Testing second-order perturbation theory for a linear rotor in an axial field

(a) A linear rotor has H = L² + V with V = 3 cos θ + (1/2) cos²θ, in units of its rotational constant. E₀ is its lowest energy with L_z = 1. Let C be the energy through second order in P = V. First order is too high and the second-order term is negative, which suggests E₀ ≥ C. Prove or refute this.
(b) As in (a), with V = 4 cos θ + (1/2) cos²θ.

Bounds are rounded outwards (lower ones down, upper ones up), and in the proof C is rounded towards E₀. Gaps and percentages come from the rounded numbers as printed.

(a) Writing ψ = f(θ) sin θ e^(iϕ) turns H into −∇² + V on f, where ∇²f = f″ + 3f′ cot θ, with weight sin³θ, and V gains the constant 2. With c = cos θ ∈ [−1, 1] and the constant 2 included, V = c²/2 + 3c + 2.

Without P = c²/2 + 3c the state is φ = 1, at energy 2. Averaging over the normalized measure, ⟨cⁿ⁺²⟩/⟨cⁿ⟩ = (n + 1)/(n + 5) and odd moments vanish, so ⟨c²⟩ = 1/5 and ⟨c⁴⟩ = 3/35. Then the first order is ⟨c²/2 + 3c⟩ = 1/10. The correction gφ solves −∇²g = −c²/2 − 3c + 1/10, and matching powers gives g = −c²/20 − 3c/4. The second order is
  ⟨g(P − 1/10)⟩ = ⟨−c⁴/40 − 21c³/40 − 449c²/200 + 3c/40⟩ = −3/1400 − 449/1000 = −1579/3500
so C = 2 + 1/10 − 1579/3500 = 5771/3500 < 1.648858.

For real W(θ), integrating ‖f′ + Wf‖² by parts gives H = A†A + U, with A = d/dθ + W and U = V + div W − W², where div W = W′ + 3W cot θ. As A†A ≥ 0, E₀ ≥ inf U, and a number lies under U if the difference can be written with no negative term. With W = (bc + a) sin θ, U = b²c⁴ + 2abc³ + (a² − b² + 5b + 1/2)c² + (−2ab + 4a + 3)c − a² − b + 2, and inf U is largest near a = −0.692 and b = −0.149. For W = (−19c/120 − 7/10) sin θ,
  div W = −19c²/24 − 14c/5 + 19/120 and W² = −361c⁴/14400 − 133c³/600 − 1339c²/2880 + 133c/600 + 49/100
  U = 361c⁴/14400 + 133c³/600 + 499c²/2880 − 13c/600 + 1001/600
  U − 5/3 = (c + 1)[(49/600)(c − 1/7)² + c²(361c/14400 + 331/2880)] ≥ 0
so E₀ ≥ 5/3 > 1.666666. That exceeds C, so the claim is true here.

Upper bound. The mean energy of any trial state is at least E₀. Take f = 1 − 2c/3, so that f′ = (2/3) sin θ. Averaging over the normalized measure, ⟨cⁿ⁺²⟩/⟨cⁿ⟩ = (n + 1)/(n + 5) and odd moments vanish, so ⟨c²⟩ = 1/5 and ⟨c⁴⟩ = 3/35. Then
  norm = ⟨4c²/9 − 4c/3 + 1⟩ = 4/45 + 1 = 49/45
  kinetic = ⟨−4c²/9 + 4/9⟩ = −4/45 + 4/9 = 16/45
  potential = ⟨2c⁴/9 + 2c³/3 − 47c²/18 + c/3 + 2⟩ = 2/105 − 47/90 + 2 = 943/630
and E₀ ≤ (16/45 + 943/630)/(49/45) = 1167/686 < 1.701167.

A more flexible state does better. Take f = 1 − 7c/10 + 3c²/20, so that f′ = (7/10 − 3c/10) sin θ. With ⟨c⁶⟩ = 1/21 as well,
  norm = ⟨9c⁴/400 − 21c³/100 + 79c²/100 − 7c/5 + 1⟩ = 27/14000 + 79/500 + 1 = 16239/14000
  kinetic = ⟨−9c⁴/100 + 21c³/50 − 2c²/5 − 21c/50 + 49/100⟩ = −27/3500 − 2/25 + 49/100 = 352/875
  potential = ⟨9c⁶/800 − 3c⁵/80 − 19c⁴/100 + 5c³/4 − 53c²/25 + c/5 + 2⟩ = 3/5600 − 57/3500 − 53/125 + 2 = 6241/4000
and E₀ ≤ (352/875 + 6241/4000)/(16239/14000) = 18317/10826 < 1.691946.

So 1.666666 ≤ E₀ ≤ 1.691946, a gap of 0.60% of the height above the bottom of the well (4.19). Numerically (uncertified) E₀ ≈ 1.6919095. On the same scale the lower bound misses it by 0.60%, and the upper bounds 1.701167 and 1.691946 by 0.22% and 0.00087%. C ≈ 1.6488571 lies below the numerical E₀ by 1.0% of that scale.

(b) With c = cos θ ∈ [−1, 1] and the constant 2 included, V = c²/2 + 4c + 2.

Without P = c²/2 + 4c the state is φ = 1, at energy 2. Averaging over the normalized measure, ⟨cⁿ⁺²⟩/⟨cⁿ⟩ = (n + 1)/(n + 5) and odd moments vanish, so ⟨c²⟩ = 1/5 and ⟨c⁴⟩ = 3/35. Then the first order is ⟨c²/2 + 4c⟩ = 1/10. The correction gφ solves −∇²g = −c²/2 − 4c + 1/10, and matching powers gives g = −c²/20 − c. The second order is
  ⟨g(P − 1/10)⟩ = ⟨−c⁴/40 − 7c³/10 − 799c²/200 + c/10⟩ = −3/1400 − 799/1000 = −701/875
so C = 2 + 1/10 − 701/875 = 2273/1750 < 1.29886.

With W = (bc + a) sin θ, U = b²c⁴ + 2abc³ + (a² − b² + 5b + 1/2)c² + (−2ab + 4a + 4)c − a² − b + 2, and inf U is largest near a = −0.898 and b = −0.180. For W = (−4c/25 − 22/25) sin θ,
  div W = −4c²/5 − 88c/25 + 4/25 and W² = −16c⁴/625 − 176c³/625 − 468c²/625 + 176c/625 + 484/625
  U = 16c⁴/625 + 176c³/625 + 561c²/1250 + 124c/625 + 866/625
  U − 67/50 = (c + 1/3)²[(c + 1)(16c/625 + 448/1875) + 23/750] + (88/5625 − 181c/16875) ≥ 0
so E₀ ≥ 67/50 = 1.34. That exceeds C, so the claim is true here.

Upper bound. Take f = 1 − 3c/4, so that f′ = (3/4) sin θ. Averaging over the normalized measure, ⟨cⁿ⁺²⟩/⟨cⁿ⟩ = (n + 1)/(n + 5) and odd moments vanish, so ⟨c²⟩ = 1/5 and ⟨c⁴⟩ = 3/35. Then
  norm = ⟨9c²/16 − 3c/2 + 1⟩ = 9/80 + 1 = 89/80
  kinetic = ⟨−9c²/16 + 9/16⟩ = −9/80 + 9/16 = 9/20
  potential = ⟨9c⁴/32 + 3c³/2 − 35c²/8 + c + 2⟩ = 27/1120 − 7/8 + 2 = 1287/1120
and E₀ ≤ (9/20 + 1287/1120)/(89/80) = 1791/1246 < 1.43740.

A more flexible state does better. Take f = 1 − 15c/16 + 5c²/16, so that f′ = (15/16 − 5c/8) sin θ. With ⟨c⁶⟩ = 1/21 as well,
  norm = ⟨25c⁴/256 − 75c³/128 + 385c²/256 − 15c/8 + 1⟩ = 15/1792 + 77/256 + 1 = 1173/896
  kinetic = ⟨−25c⁴/64 + 75c³/64 − 125c²/256 − 75c/64 + 225/256⟩ = −15/448 − 25/256 + 225/256 = 335/448
  potential = ⟨25c⁶/512 + 25c⁵/256 − 715c⁴/512 + 125c³/32 − 511c²/128 + c/4 + 2⟩ = 25/10752 − 429/3584 − 511/640 + 2 = 29143/26880
and E₀ ≤ (335/448 + 29143/26880)/(1173/896) = 2141/1530 < 1.39935.

So 1.34000 ≤ E₀ ≤ 1.39935, a gap of 1.2% of the height above the bottom of the well (4.90). Numerically (uncertified) E₀ ≈ 1.399021. On the same scale the lower bound misses it by 1.2%, and the upper bounds 1.43740 and 1.39935 by 0.78% and 0.0067%. C ≈ 1.298857 lies below the numerical E₀ by 2.0% of that scale.